²⁸Na in Elliott's model with Majorana exchange, spin–orbit coupling and pairing: Casimir bounds

²⁸Na is modelled as three protons and nine neutrons in the sd shell, a finite basis of six oscillator orbitals, outside ¹⁶O. In MeV,
H = −0.05 Q·Q − M − Σl·s − 0.4 P,
where Q = Σ √(16π/5) r²Y₂ is Elliott's quadrupole operator within the shell (oscillator length 1), M sums the exchange of positions over all pairs, Σl·s is the spin–orbit coupling, and P is isovector pairing, which has the eigenvalue 6 on one fully coherent L = S = 0 pair. Bound the ground-state energy E.

Bounds are rounded outwards (lower ones down, upper ones up). Gaps come from the printed numbers.

E is at least the sum of the terms' separate minima, which group theory bounds. Q·Q = 4C − 3L(L + 1) ≤ 4C, with the SU(3) Casimir C = λ² + μ² + λμ + 3λ + 3μ. The orbital symmetry is a Young diagram of 12 boxes, with at most four columns (for the four spin–isospin states), the first two holding at least 9. Its greatest C comes from giving its rows to orbitals (n_z, n_x, n_y) in an extreme order, with λ = Σ(n_z − n_x) and μ = Σ(n_x − n_y). For [4 3 2 2 1],
4·(2,0,0) + 3·(1,1,0) + 2·(1,0,1) + 2·(0,2,0) + (0,1,1) = (13, 8, 3), so (λ, μ) = (5, 5) and C = 105.
M is fixed by the diagram, as pairs in a row minus pairs in a column: 11 − 17 = −6.
The best eight of the ten diagrams are:
diagram | quanta | (λ, μ) | C | M | −0.2 C − M
[4 3 2 2 1] | (13, 8, 3) | (5, 5) | 105 | −6 | −15
[4 3 2 1 1 1] | 4·(2,0,0) + 3·(1,1,0) + 2·(1,0,1) + (0,2,0) + (0,1,1) + (0,0,2) = (13, 6, 5) | (7, 1) | 81 | −9 | −7.2
[3 3 3 2 1] | 3·(2,0,0) + 3·(1,1,0) + 3·(0,2,0) + 2·(1,0,1) + (0,1,1) = (11, 10, 3) | (1, 7) | 81 | −9 | −7.2
[4 2 2 2 2] | 4·(2,0,0) + 2·(1,1,0) + 2·(1,0,1) + 2·(0,2,0) + 2·(0,1,1) = (12, 8, 4) | (4, 4) | 72 | −10 | −4.4
[4 2 2 2 1 1] | 4·(2,0,0) + 2·(1,1,0) + 2·(1,0,1) + 2·(0,2,0) + (0,1,1) + (0,0,2) = (12, 7, 5) | (5, 2) | 60 | −12 | 0
[3 3 2 2 2] | 3·(2,0,0) + 3·(1,1,0) + 2·(1,0,1) + 2·(0,2,0) + 2·(0,1,1) = (11, 9, 4) | (2, 5) | 60 | −12 | 0
[3 3 3 1 1 1] | 3·(2,0,0) + 3·(1,1,0) + 3·(1,0,1) + (0,2,0) + (0,1,1) + (0,0,2) = (12, 6, 6) | (6, 0) | 54 | −12 | 1.2
[3 3 2 2 1 1] | 3·(2,0,0) + 3·(1,1,0) + 2·(1,0,1) + 2·(0,2,0) + (0,1,1) + (0,0,2) = (11, 8, 5) | (3, 3) | 45 | −14 | 5

Next, l·s is 1 in d5/2, 0 in s1/2 and −3/2 in d3/2. Filling in that order with protons and with neutrons, Σl·s ≤ [3·1] + [6·1 + 2·0 + 1·(−3/2)] = 15/2. The SO(5) quasi-spin Casimir gives P = (12 − v)(18 − v)/8 + [t(t + 1) − T(T + 1)]/2, when v nucleons of isospin t are unpaired. For T ≥ 3, its greatest values are 17 at (v, t, T) = (0, 0, 4), 15 at (2, 1, 3), 14 at (2, 0, 3), 11 at (2, 1, 4) and 11 at (4, 2, 3). Together, E ≥ −15 − 1·(15/2) − 0.4·17 = −29.3 MeV.

The density-matrix conditions DQG (⟨O†O⟩ ≥ 0 for O quadratic in the nucleon operators) and T1, T2 (⟨O†O + OO†⟩ ≥ 0 for cubic O), averaged over isospin with ⟨T²⟩ ≥ 12, treat the terms together. The caps Q·Q ≤ 420, M ≤ −6, Σl·s ≤ 15/2 and P ≤ 17 can be added to them. Gaps to the best upper bound are shares of the quadrupole energy's cap, 21 MeV, and the relaxations' means are uncertified.
method | bound | gap | ⟨Q·Q⟩ | ⟨M⟩ | ⟨Σl·s⟩ | ⟨P⟩ | time
separate minima | ≥ −29.30 | 50% | – | – | – | – | –
DQG | ≥ −50.91 | 153% | 856.06 | −0.11 | 0.00 | 20.53 | 70 ms
DQG, caps | ≥ −27.65 | 42% | 420.00 | −6.00 | 5.84 | 17.00 | 70 ms
DQG, T1, T2 | ≥ −29.56 | 51% | 488.27 | −3.05 | 2.32 | 14.68 | 0.8 s
DQG, T1, T2, caps | ≥ −25.54 | 32% | 415.14 | −6.00 | 4.22 | 16.40 | 1 s
Hartree–Fock | ≤ −16.02 | – | 340.38 | −6.10 | 2.52 | 6.47 | 0.3 s
diagonalization | ≤ −18.80 | – | 387.12 | −6.07 | 2.37 | 7.85 | 1 s

The DQG optimum exceeds Q·Q's cap by 436.06, M's cap by 5.89 and P's cap by 3.53. Adding one cap alone raises its bound to −31.98 for Q·Q, −41.77 for M and −49.90 for P, and the other changes nothing to these digits. With T1 and T2, the optimum exceeds Q·Q's cap by 68.27 and M's cap by 2.95. Bounding only the mean of T² admits states of lower isospin, for which these caps needn't hold. In the best trial state, the terms fall short of their caps by 0.05·(420 − 387.12) ≈ 1.64 MeV (Q·Q), 1·(−6 − (−6.07)) ≈ 0.07 MeV (M), 1·(7.5 − 2.37) ≈ 5.13 MeV (Σl·s) and 0.4·(17 − 7.85) ≈ 3.66 MeV (P). In all, −25.54 ≤ E ≤ −18.80 MeV, with the lower bound from the row for DQG, T1, T2 and caps, whose own certificate isn't printed. Since no other term can pass its cap, the ground state has ⟨Q·Q⟩ ≥ (18.80 − 1·(−6) − 1·(15/2) − 0.4·17)/0.05 ≥ 210.